A sum of squares for a Heisenberg magnet on a graph of eight sites and twelve bonds

Site i has spin sᵢ and spin vector Sᵢ (ħ = 1). Enclose the lowest eigenvalue E₀ of
  (a) H = S₁·S₂ + S₁·S₃ + S₂·S₃ + S₂·S₄ + S₃·S₅ + S₃·S₆ + S₃·S₇ + S₃·S₈ + S₄·S₆ + S₄·S₇ + S₄·S₈ + S₅·S₈, with all spins 1/2
  (b) H = 4S₁·S₂ + S₁·S₃ + S₂·S₃ + 2S₂·S₄ + S₃·S₅ + S₃·S₆ + S₃·S₇ + S₃·S₈ + 2S₄·S₆ + 2S₄·S₇ + 2S₄·S₈ + 4S₅·S₈, with all spins 1/2

Bounds are rounded outwards (lower ones down, upper ones up). Percentages come from the rounded numbers as printed.

(a) The aim is to write the energy as a constant plus squares A†A, whose means cannot be negative. Write [i j] for 4Sᵢ·Sⱼ. For spins ½, [i j]² = 3 − 2[i j] and [i j][j k] + [j k][i j] = 2[i k]. H is unchanged by the site permutations (6 7) and (1 5)(2 8). Average the ground state over the group that these generate, and write ≃ between operators that then have equal means. Let K = 4H ≃ 2[1 2] + 2[1 3] + 2[2 3] + 2[2 4] + 2[3 6] + 2[4 6], and take
  A₁ = 6 + [2 4] + [4 6] + [4 7] + [4 8]
    A₁² = 48 + 10[2 4] + 10[4 6] + 10[4 7] + 10[4 8] + 2[2 6] + 2[2 7] + 2[2 8] + 2[6 7] + 2[6 8] + 2[7 8] ≃ 48 + 20[2 4] + 20[4 6] + 8[2 6] + 2[2 8] + 2[6 7]
  A₂ = 16 + 5[3 5] + 3[3 6] + 3[3 7] + 4[3 8] + [5 8]
    A₂² = 436 + 118[3 5] + 78[3 6] + 78[3 7] + 106[3 8] + 70[5 8] + 30[5 6] + 30[5 7] + 18[6 7] + 24[6 8] + 6[3 6][5 8] + 24[7 8] + 6[3 7][5 8] ≃ 436 + 118[1 3] + 156[3 6] + 106[2 3] + 70[1 2] + 60[1 6] + 18[6 7] + 48[2 6] + 12[1 2][3 6]
  A₃ = 5 + 2[1 2] − [1 7] − 2[2 7] − [3 7]
    A₃² = 55 + 16[1 2] − 20[1 7] − 32[2 7] − 12[3 7] − 4[1 2][3 7] + 2[1 3] + 4[2 3] ≃ 55 + 16[1 2] − 20[1 6] − 32[2 6] − 12[3 6] − 4[1 2][3 6] + 2[1 3] + 4[2 3]
Let W = 6A₁² + A₂² + 3A₃², and compare it with the energy term by term:
operator | coefficient in W | in 60K
[1 2] | 70 + 3·16 = 118 | 120
[1 3] | 118 + 3·2 = 124 | 120
[2 3] | 106 + 3·4 = 118 | 120
[2 4] | 6·20 = 120 | 120
[3 6] | 156 + 3·(−12) = 120 | 120
[4 6] | 6·20 = 120 | 120
[2 6] | 6·8 + 48 + 3·(−32) = 0 | 0
[2 8] | 6·2 = 12 | 0
[6 7] | 6·2 + 18 = 30 | 0
[1 6] | 60 + 3·(−20) = 0 | 0
[1 2][3 6] | 12 + 3·(−4) = 0 | 0
1 | 6·48 + 436 + 3·55 = 889 | 0
So 60K ≃ W − 889 + 2[1 2] − 4[1 3] + 2[2 3] − 12[2 8] − 30[6 7]. As ⟨W⟩ ≥ 0 and each bracket is −3 or 1, 4E₀ ≥ (−889 − 6 − 4 − 6 − 12 − 30)/60 = −947/60 ≥ −15.7834.

For an upper bound, take 2a + 3b + c − d, where a = (1,2)(3,6)(4,7)(5,8), b = (1,2)(3,7)(4,6)(5,8), c = (1,2)(3,6)(4,8)(5,7), d = (1,7)(2,4)(3,6)(5,8) are products of singlets (↑↓ − ↓↑)/√2. Between two of them, Sᵢ·Sⱼ is −3/4 or 3/4 times the overlap if their bonds link i to j in an odd or even number of steps, and otherwise 0. So
  ⟨a|H|a⟩ = (3/4)(−1 − 1 − 1 − 1) = −3
  ⟨a|b⟩ = 1/2, ⟨a|H|b⟩ = (3/8)(−1 − 1 − 1 − 1 − 1 − 1) = −9/4
  ⟨a|c⟩ = 1/2, ⟨a|H|c⟩ = (3/8)(−1 − 1 − 1 − 1 − 1) = −15/8
  ⟨a|d⟩ = −1/2, ⟨a|H|d⟩ = (−3/8)(−1 − 1 − 1 − 1 − 1) = 15/8
  ⟨b|H|b⟩ = (3/4)(−1 − 1 − 1 − 1) = −3
  ⟨b|c⟩ = 1/4, ⟨b|H|c⟩ = (3/16)(−1 + 1 − 1 − 1 − 1 − 1 − 1 − 1 − 1) = −21/16
  ⟨b|d⟩ = −1/4, ⟨b|H|d⟩ = (−3/16)(−1 + 1 − 1 − 1 − 1 − 1 − 1 − 1 − 1) = 21/16
  ⟨c|H|c⟩ = (3/4)(−1 − 1 − 1) = −9/4
  ⟨c|d⟩ = −1/4, ⟨c|H|d⟩ = (−3/16)(−1 − 1 − 1 − 1 − 1 − 1) = 9/8
  ⟨d|H|d⟩ = (3/4)(−1 − 1 − 1) = −9/4
and ⟨H⟩ = [4·(−3) + 12·(−9/4) + 4·(−15/8) − 4·(15/8) + 9·(−3) + 6·(−21/16) − 6·(21/16) − 9/4 − 2·(9/8) − 9/4]/[4 + 12·(1/2) + 4·(1/2) − 4·(−1/2) + 9 + 6·(1/4) − 6·(−1/4) + 1 − 2·(−1/4) + 1] = −69/19 ≤ −3.6315.

Hence −3.9459 ≤ E₀ ≤ −3.6315, a gap of 8.7% of the trial energy's depth below the spectrum's mean (at 0). Numerically (uncertified) E₀ ≈ −3.6975, so the lower bound has 79% of the slack.

(b) Average as before. Let K = 4H ≃ 8[1 2] + 2[1 3] + 2[2 3] + 4[2 4] + 2[3 6] + 4[4 6], and take
  A₁ = 2[3 8] + [4 8] + 3[7 8]
    A₁² = 42 − 8[3 8] + 4[3 4] + 12[3 7] − 2[4 8] + 6[4 7] − 18[7 8] ≃ 42 − 8[2 3] + 4[3 4] + 12[3 6] − 2[2 4] + 6[4 6] − 18[2 6]
  A₂ = 21 + [3 4] + [3 5] + [3 8] + [4 6] + 2[4 7] + 3[4 8] + 5[5 8]
    A₂² = 567 + 46[3 4] + 50[3 5] + 56[3 8] + 40[4 6] + 76[4 7] + 110[4 8] + 162[5 8] + 32[4 5] + 2[3 6] + 4[3 7] + 10[3 4][5 8] + 2[3 5][4 6] + 4[3 5][4 7] + 6[3 5][4 8] + 2[3 8][4 6] + 4[3 8][4 7] + 4[6 7] + 6[6 8] + 10[4 6][5 8] + 12[7 8] + 20[4 7][5 8] ≃ 567 + 46[3 4] + 50[1 3] + 56[2 3] + 116[4 6] + 110[2 4] + 162[1 2] + 32[1 4] + 6[3 6] + 10[1 2][3 4] + 6[1 3][4 6] + 6[1 3][2 4] + 6[2 3][4 6] + 4[6 7] + 18[2 6] + 30[1 2][4 6]
  A₃ = 3[1 2] + [1 3] + [2 3] − 3[3 4] − 2[4 6] − 3[4 7]
    A₃² = 99 − 16[1 2] + 4[2 3] + 4[1 3] − 18[1 2][3 4] − 12[1 2][4 6] − 18[1 2][4 7] − 6[1 4] − 4[1 3][4 6] − 6[1 3][4 7] − 6[2 4] − 4[2 3][4 6] − 6[2 3][4 7] − 18[3 4] + 12[3 6] + 18[3 7] − 8[4 6] + 12[6 7] − 18[4 7] ≃ 99 − 16[1 2] + 4[2 3] + 4[1 3] − 18[1 2][3 4] − 30[1 2][4 6] − 6[1 4] − 10[1 3][4 6] − 6[2 4] − 10[2 3][4 6] − 18[3 4] + 30[3 6] − 26[4 6] + 12[6 7]
  A₄ = [3 5] − 2[4 5] − [4 8]
    A₄² = 18 − 2[3 5] − 4[3 4] − 2[3 5][4 8] − 8[4 5] + 4[5 8] − 2[4 8] ≃ 18 − 2[1 3] − 4[3 4] − 2[1 3][2 4] − 8[1 4] + 4[1 2] − 2[2 4]
Let W = A₁² + A₂² + A₃² + 3A₄²:
operator | in W | in 24K
[1 2] | 162 − 16 + 3·4 = 158 | 192
[1 3] | 50 + 4 + 3·(−2) = 48 | 48
[2 3] | −8 + 56 + 4 = 52 | 48
[2 4] | −2 + 110 − 6 + 3·(−2) = 96 | 96
[3 6] | 12 + 6 + 30 = 48 | 48
[4 6] | 6 + 116 − 26 = 96 | 96
[3 4] | 4 + 46 − 18 + 3·(−4) = 20 | 0
[2 6] | −18 + 18 = 0 | 0
[1 4] | 32 − 6 + 3·(−8) = 2 | 0
[1 2][3 4] | 10 − 18 = −8 | 0
[1 3][4 6] | 6 − 10 = −4 | 0
[1 3][2 4] | 6 + 3·(−2) = 0 | 0
[2 3][4 6] | 6 − 10 = −4 | 0
[6 7] | 4 + 12 = 16 | 0
[1 2][4 6] | 30 − 30 = 0 | 0
1 | 42 + 567 + 99 + 3·18 = 762 | 0
So 24K ≃ W − 762 + 34[1 2] − 4[2 3] − 20[3 4] − 2[1 4] + 8[1 2][3 4] + 4[1 3][4 6] + 4[2 3][4 6] − 16[6 7]. Thus 4E₀ ≥ (−762 − 102 − 4 − 20 − 2 − 24 − 12 − 12 − 16)/24 = −159/4 = −39.75.

For an upper bound, take the state with
  S₆ + S₇ (spin 1) and S₃ + S₄ (spin 1) coupled to spin 0, with scalar product −2
  the singlets S₁·S₂ = S₅·S₈ = −3/4
In a group of sites at its largest spin p, Sᵢ acts as sᵢ/p times the group's spin, and an inner bond gives sᵢsⱼ. A bond between separate factors of the state gives ⟨Sᵢᶻ⟩⟨Sⱼᶻ⟩. This gives ⟨H⟩ = 4·(−3/4) − 1/2 − 1/2 + 2·(−1/2) + 2·(−1/2) + 4·(−3/4) = −9.

Hence −9.9375 ≤ E₀ ≤ −9, a gap of 10% of the trial energy's depth below the spectrum's mean (at 0). Numerically E₀ ≈ −9.2568, so the lower bound has 73% of the slack.